Magnetization curves of an Ising model on the spinel cation lattice, with J₁, J₂ and J₄

The infinite spinel cation lattice has sites (1,1,−3), (3,−1,−1) of type A and (0,0,0), (2,2,0), (2,0,2), (0,2,2) of type B, repeated with periods (4,4,0), (4,0,4) and (0,4,4), with metric R² = x² + y² + z². Each site has a spin σ = ±1, and H = Σ J σᵢσⱼ, counting each pair once, with couplings labelled by symmetry class.

class | R² | example | pairs per site
1 | 8 | (0,0,0) to (2,2,0), B–B | 2
2 | 11 | (−3,1,1) to (0,0,0), A–B | 4
4 | 24 | (0,0,0) to (4,−2,2), B–B | 4

Bound the least energy per site E₀ at each magnetization M from 0 to 1, for (J₁, J₂, J₄) = (−8, 5, 3), (4, 1, 1), (5, −4, 1), (10, 4, 1) and (20, 12, −7).

With spatial averages M = ⟨σ⟩ and C = ⟨σᵢσⱼ⟩, the energy per site is E = 2J₁C₁ + 4J₂C₂ + 4J₄C₄. An inequality that holds in every state of a small cluster can be averaged over all the cluster's symmetry images. That makes it a linear constraint on these moments in any configuration, periodic or not. Below, a, b, c, … are the values on a cluster's sites, in order, and brackets give the classes of their pairs. Coexisting domains of two structures attain the chord between their points (M, E). Kanamori's method proves a chord to be E₀ by writing E minus the chord as a sum of nonnegative terms. Overall M = (M_A + 2M_B)/3.

For (−8, 5, 3), E = −16C₁ + 20C₂ + 12C₄. A search of periodic cells suggests these structures, with moments (M_A, M_B, C₁, C₂, C₄):
I: σ = +1 on type A and σ = −1 on type B; (1, −1, 1, −1, 1); M = −1/3, E = −24
II: σ = −1 on type A and σ = +1 on type B; (−1, 1, 1, −1, 1); M = 1/3, E = −24
III: σ = +1 everywhere; (1, 1, 1, 1, 1); M = 1, E = 16

On the triangle a (−2,−2,0), b (0,0,0), c (2,0,2) [types BBB; ab, bc in class 1; ac in 4], ⟨(a−b+c)²⟩ = 3 − 4C₁ + 2C₄ ≥ 1, as the sum is odd, so L₁ = 1 − 2C₁ + C₄ ≥ 0.
On the triangle a (0,0,0), b (−3,1,1), c (0,2,2) [types BAB; ac in 1; ab, bc in 2], (a+b+c)² ≥ 1 gives L₂ = 1 + C₁ + 2C₂ ≥ 0.
Chord I–II is exact, as E + 24 = 12L₁ + 8L₂ + 4(1 + C₂) ≥ 0.
On (0,0,0), (−3,1,1) [types BA; in class 2], L₃ = ⟨(1−a)(1−b)⟩ = 1 − M_A − M_B + C₂ ≥ 0.
On (0,0,0), (2,2,0) [types BB; in class 1], L₄ = ⟨(1−a)(1−b)⟩ = 1 − 2M_B + C₁ ≥ 0.
Chord II–III is exact, as E − (60M − 44) = 12L₁ + 20L₃ + 8L₄ + 4(1 − M_B) ≥ 0.

So in a field, with energy E − hM, M = 1/3 for 0 < h < 60 and M = 1 for h > 60. A linear program at fixed M also bounds E₀, starting from the range that the one-site moments leave each term alone (Fréchet's inequalities). The table gives its bound at the M of II as larger clusters are admitted, and the gap there, relative to the 232/9 by which II beats a random arrangement with the same M, which has E = 16/9.

M | 1/3 | gap
each term alone (Fréchet) | −28 | 16%
plus L on ≤ 3 sites | −24 | 0

For (4, 1, 1), E = 8C₁ + 4C₂ + 4C₄. The candidates are:
IV: σ = +1 only where z ≡ 2 mod 4 (6-site cell); (−1, 0, −1/3, 0, −1/3); M = −1/3, E = −4
V: σ = −1 only where x ≡ 0 mod 4 (6-site cell); (1, 0, −1/3, 0, −1/3); M = 1/3, E = −4
VI: σ = −1 only where x + y + z ≡ 0 mod 8 (6-site cell); (1, 1/2, 0, 1/2, 0); M = 2/3, E = 2
III: M = 1, E = 16

On (−4,2,−2), (0,0,0), (−2,4,2) [types BBB; all pairs in class 4], (a+b+c)² ≥ 1 gives L₅ = 1 + 3C₄ ≥ 0.
On (0,0,0), (2,2,0), (2,0,2) [types BBB; all pairs in class 1], (a+b+c)² ≥ 1 gives L₆ = 1 + 3C₁ ≥ 0.
On a (0,−2,−2), b (3,−1,−1), c (0,0,0), d (2,2,0), e (2,0,2) [types BABBB; ac, cd, ce, de in 1; ab, bc, bd, be in 2; ad, ae in 4], ⟨(a+b+c+d+e)²⟩ = 5 + 8C₁ + 8C₂ + 4C₄ ≥ 1, so L₇ = 1 + 2C₁ + 2C₂ + C₄ ≥ 0.
Chord IV–V is exact, as E + 4 = (2/3)L₅ + (4/3)L₆ + 2L₇ ≥ 0.
On the tetrahedron a (−2,−2,0), b (0,0,0), c (2,0,2), d (0,2,2) [types BBBB; ab, bc, bd, cd in 1; ac, ad in 4], ⟨(a+b+c+d−1)²⟩ = 5 − 8M_B + 8C₁ + 4C₄ ≥ 1, so L₈ = 1 − 2M_B + 2C₁ + C₄ ≥ 0.
Chord V–VI is exact, as E − (18M − 10) = 4L₃ + 4L₈ + 2(1 − M_A) ≥ 0.
On (0,0,0), (4,−2,2) [types BB; in class 4], L₉ = ⟨(1−a)(1−b)⟩ = 1 − 2M_B + C₄ ≥ 0.
Chord VI–III is exact, as E − (42M − 26) = 4L₃ + 8L₄ + 4L₉ + 10(1 − M_A) ≥ 0.
So M = 1/3 for 0 < h < 18, M = 2/3 for 18 < h < 42 and M = 1 for h > 42.

For (5, −4, 1), E = 10C₁ − 16C₂ + 4C₄. The candidates are:
VII: σ = +1 only where x − y + z ≡ 4 mod 8 (6-site cell); (−1, −1/2, 0, 1/2, 0); M = −2/3, E = −8
VI: M = 2/3, E = −8
III: M = 1, E = −2

On (0,0,0), (−3,1,1), (−2,4,2) [types BAB; ab, bc in 2; ac in 4], (a−b+c)² ≥ 1 gives L₁₀ = 1 − 2C₂ + C₄ ≥ 0.
On the sites of L₂, (a−b+c)² ≥ 1 gives L₁₁ = 1 + C₁ − 2C₂ ≥ 0.
On the sites of L₇, ⟨(a−b+c+d+e)²⟩ = 5 + 8C₁ − 8C₂ + 4C₄ ≥ 1, so L₁₂ = 1 + 2C₁ − 2C₂ + C₄ ≥ 0.
Chord VII–VI is exact, as E + 8 = L₁₀ + 4L₁₁ + 3L₁₂ ≥ 0.
Chord VI–III is exact, as E − (18M − 20) = 6L₄ + 4L₁₀ + 4L₁₁ + 6(1 − M_A) ≥ 0.
So M = 2/3 for 0 < h < 18 and M = 1 for h > 18. At M = 2/3 the linear program's bound, with Fréchet's inequalities always kept, drops from −8 to −26/3 without L₁₁. No other single L matters there.

For (10, 4, 1), E = 20C₁ + 16C₂ + 4C₄. The candidates are:
VIII: σ = +1 only where 5x + 3y + z ≡ 0, 3, 4, 12, 20, 21 mod 24 (18-site cell); (−1/3, 0, −1/3, −2/9, 1/9); M = −1/9, E = −88/9
IX: σ = −1 only where 5x − 3y + z ≡ 0, 1, 4, 7, 8, 16 mod 24 (18-site cell); (1/3, 0, −1/3, −2/9, 1/9); M = 1/9, E = −88/9
V: M = 1/3, E = −8
VI: M = 2/3, E = 8
III: M = 1, E = 40

On a cluster of 18 sites, optimized weights (not listed), checked on all 2¹⁸ states, give L₁₃ = 9 + 15C₁ + 10C₂ − 4C₄ ≥ 0.
Chord VIII–IX is not proved: E + 280/27 = (16/27)L₆ + (52/9)L₇ + (4/9)L₁₃ ≥ 0 falls 16/27 short.
On the regular tetrahedron a (0,0,0), b (2,2,0), c (2,0,2), d (0,2,2) [types BBBB; all pairs in class 1], ⟨(a+b+c+d+1)²⟩ = 5 + 8M_B + 12C₁ ≥ 1, so L₁₄ = 1 + 2M_B + 3C₁ ≥ 0.
On the tetrahedron a (3,−1,−1), b (0,0,0), c (2,2,0), d (2,0,2) [types ABBB; bc, bd, cd in 1; ab, ac, ad in 2], ⟨(a+b+c+d−1)²⟩ = 5 − 2M_A − 6M_B + 6C₁ + 6C₂ ≥ 1, so L₁₅ = 2 − M_A − 3M_B + 3C₁ + 3C₂ ≥ 0.
Chord IX–V is exact, as E − (8M − 32/3) = 4L₇ + (4/3)L₁₄ + (8/3)L₁₅ ≥ 0.
On the sites of L₁₄, ⟨(a+b+c+d−1)²⟩ = 5 − 8M_B + 12C₁ ≥ 1, so L₁₆ = 1 − 2M_B + 3C₁ ≥ 0.
Chord V–VI is exact, as E − (48M − 24) = 16L₃ + 4L₈ + 4L₁₆ ≥ 0.
Chord VI–III is exact, as E − (96M − 56) = 16L₃ + 20L₄ + 4L₉ + 16(1 − M_A) ≥ 0.
So M = 1/3 for 8 < h < 48, M = 2/3 for 48 < h < 96 and M = 1 for h > 96. This leaves out the structures next to an unproved chord.

For (20, 12, −7), E = 40C₁ + 48C₂ − 28C₄. The candidates are:
X: σ = −1 only at (2,4,−2), (3,−1,−1), (−1,3,−1), (0,0,0), (5,1,1), (1,5,1), (4,−2,2), (−1,−1,3), (3,3,3), (−2,2,4), (1,1,5), (5,5,5), with periods (8,0,0), (0,8,0), (0,0,8) (24-site cell); (−1, 1/2, 0, −1/2, 1/2); M = 0, E = −38
II: M = 1/3, E = −36
XI: σ = −1 only at (2,4,−2), (0,0,0), (4,−2,2), (−2,2,4), with periods (8,0,0), (0,8,0), (0,0,8) (24-site cell); (1, 1/2, 0, 1/2, 1/2); M = 2/3, E = 10
III: M = 1, E = 60

On (0,0,0), (2,2,0), (4,−2,2) [types BBB; ab in 1; ac, bc in 4], (a+b−c)² ≥ 1 gives L₁₇ = 1 + C₁ − 2C₄ ≥ 0.
On a (3,−1,−1), b (−1,3,−1), c (0,0,0), d (2,2,0), e (2,0,2), f (0,2,2), g (−1,−1,3) [types AABBBBA], add these lines, whose means follow the arrows:
  −(a + b + g) → −3M_A
  −(d + e + f) − 2c → −5M_B
  cd + ce + cf + de + df + ef → 6C₁
  ac + ad + ae + bc + bd + bf + cg + eg + fg → 9C₂
Over 2⁷ states the least sum is −5, so L₁₈ = 5 − 3M_A − 5M_B + 6C₁ + 9C₂ ≥ 0.
On a cluster of 18 sites, optimized weights (not listed), checked on all 2¹⁸ states, give L₁₉ = 57 − 2M_A − 16M_B + 75C₁ + 78C₂ − 24C₄ ≥ 0.
Chord X–II is not proved: E − (6M − 1042/27) = (59/3)L₂ + (4/27)L₁₅ + (122/9)L₁₇ + (16/27)L₁₈ + (1/27)L₁₉ ≥ 0 falls 16/27 short, at moments (−1/9, 1/9, −5/27, −11/27, 11/27) for which no structure was found.
On a (0,−2,−2), b (−2,0,−2), c (−4,2,−2), d (−2,−2,0), e (0,0,0), f (2,2,0), g (−4,4,0), k (−3,1,1), l (−4,−2,2), m (2,0,2), o (0,2,2), p (−2,4,2), r (−4,0,4), s (−2,2,4), t (0,4,4) [types BBBBBBBABBBBBBB], add:
  −4k → −4M_A
  −(a + f + m + t) − 2(b + d + p + s) − 3(e + o) → −18M_B
  3fm + ab + ad + ae + bc + bd + be + de + dl + ef + em + eo + fo + gp + mo + op + os + ot + ps + pt + rs + st → 24C₁
  bk + dk + ek + ko + kp + ks → 6C₂
  −(af + am + bg + bl + bo + cd + cp + do + dr + ep + es + ft + gs + ls + mt + pr) − 3(bf + dm + fp + ms) → −28C₄
  bp + ds − (cl + gr) → 0, in a further class 6′, with R² = 32
Over 2¹⁵ states the least sum is −24, so L₂₀ = 12 − 2M_A − 9M_B + 12C₁ + 3C₂ − 14C₄ ≥ 0.
Chord II–XI is exact, as E − (138M − 82) = 42L₃ + 16L₄ + 2L₂₀ ≥ 0.
Chord XI–III is exact, as E − (150M − 90) = 48L₃ + 26L₄ + 14L₁₇ + 2(1 − M_A) ≥ 0.
So M = 2/3 for 138 < h < 150 and M = 1 for h > 150. This leaves out the structures next to an unproved chord.

The searches whose results were kept took 3 s.